Sturm sequences for two spins 4 in opposite fields

Two spins 4 with total Sᶻ = 0 have H = JS₁ᶻS₂ᶻ + b(S₁ᶻ − S₂ᶻ) + g(S₁⁺S₂⁻ + h.c.). Enclose the two lowest levels E₀ and E₁ for
  (a) J = 1, b = 2, g = 2
  (b) J = 1, b = 4, g = 1
  (c) J = −2, b = 2, g = 1
  (d) J = 2, b = 1, g = 2

Bounds are rounded outwards (lower ones down, upper ones up). Percentages come from the rounded numbers as printed, and are rounded up.

(a) In the states with S₁ᶻ = k − 4, for k = 0 to 8, H is tridiagonal, and the squared element from k to k + 1 is cₖ = g²(k + 1)²(8 − k)². The diagonal is d = (−32, −21, −12, −5, 0, 3, 4, 3, 0), and c = (256, 784, 1296, 1600, 1600, 1296, 784, 256). With √c ≤ (16, 28, 36, 40, 40, 36, 28, 16), Gershgorin gives E₀ ≥ −81. Gaussian elimination writes H − E as a sum of squares, weighted by the pivots q₀ = d₀ − E and qₖ₊₁ = dₖ₊₁ − E − cₖ/qₖ. By Sylvester's law of inertia, as many are negative as there are levels below E. They are exact fractions, shown rounded:
E | pivots (rounded) | levels below E
−72.3 | 40.30, 44.95, 42.86, 37.06, 29.13, 20.37, 12.67, 13.43, 53.24 | 0
−72.2 | 40.20, 44.83, 42.71, 36.86, 28.79, 19.62, 10.16, −1.97, 202.36 | 1
−53.8 | 21.80, 21.06, 4.57, −234.94, 60.61, 30.40, 15.17, 5.12, 3.82 | 1
−53.7 | 21.70, 20.90, 4.19, −260.39, 59.84, 29.96, 14.45, 2.44, −51.32 | 2
So −72.3 < E₀ < −72.2 and −53.8 < E₁ < −53.7. E₁ − E₀ is 18.5 to within 0.6%.

(b) The diagonal is d = (−48, −33, −20, −9, 0, 7, 12, 15, 16), and c = (64, 196, 324, 400, 400, 324, 196, 64). With √c ≤ (8, 14, 18, 20, 20, 18, 14, 8), Gershgorin gives E₀ ≥ −56.
E | pivots (rounded) | levels below E
−53.3 | 5.30, 8.22, 9.47, 10.08, 13.63, 30.95, 54.83, 64.73, 68.31 | 0
−53.2 | 5.20, 7.89, 8.37, 5.47, −19.92, 80.28, 61.16, 65.00, 68.22 | 1
−43.1 | −4.90, 23.16, 14.64, 11.97, 9.67, 8.73, 18.00, 47.21, 57.74 | 1
−43 | −5.00, 22.80, 14.40, 11.51, 8.23, 1.42, −173.05, 59.13, 57.92 | 2
So −53.3 < E₀ < −53.2 and −43.1 < E₁ < −43. E₁ − E₀ is 10.2 to within 1.0%.

(c) The diagonal is d = (16, 6, 0, −2, 0, 6, 16, 30, 48), and c = (64, 196, 324, 400, 400, 324, 196, 64). With √c ≤ (8, 14, 18, 20, 20, 18, 14, 8), Gershgorin gives E₀ ≥ −40.
E | pivots (rounded) | levels below E
−33.1 | 49.10, 37.80, 27.91, 19.49, 12.58, 7.30, 4.74, 21.71, 78.15 | 0
−33 | 49.00, 37.69, 27.80, 19.35, 12.32, 6.54, −0.53, 430.61, 80.85 | 1
−17.3 | 33.30, 21.38, 8.13, −24.54, 33.60, 11.39, 4.86, 7.01, 56.17 | 1
−17.2 | 33.20, 21.27, 7.99, −25.37, 32.97, 11.07, 3.92, −2.77, 88.30 | 2
So −33.1 < E₀ < −33 and −17.3 < E₁ < −17.2. E₁ − E₀ is 15.8 to within 0.7%.

(d) The diagonal is d = (−40, −24, −12, −4, 0, 0, −4, −12, −24), and c = (256, 784, 1296, 1600, 1600, 1296, 784, 256). With √c ≤ (16, 28, 36, 40, 40, 36, 28, 16), Gershgorin gives E₀ ≥ −80.
E | pivots (rounded) | levels below E
−73.4 | 33.40, 41.74, 42.61, 38.99, 32.36, 23.96, 15.31, 10.18, 24.26 | 0
−73.3 | 33.30, 41.61, 42.46, 38.78, 32.04, 23.36, 13.82, 4.57, −6.74 | 1
−58.6 | 18.60, 20.84, 8.97, −89.82, 76.41, 37.66, 20.19, 7.77, 1.63 | 1
−58.5 | 18.50, 20.66, 8.56, −96.97, 75.00, 37.17, 19.63, 6.56, −4.52 | 2
So −73.4 < E₀ < −73.3 and −58.6 < E₁ < −58.5. E₁ − E₀ is 14.8 to within 0.7%.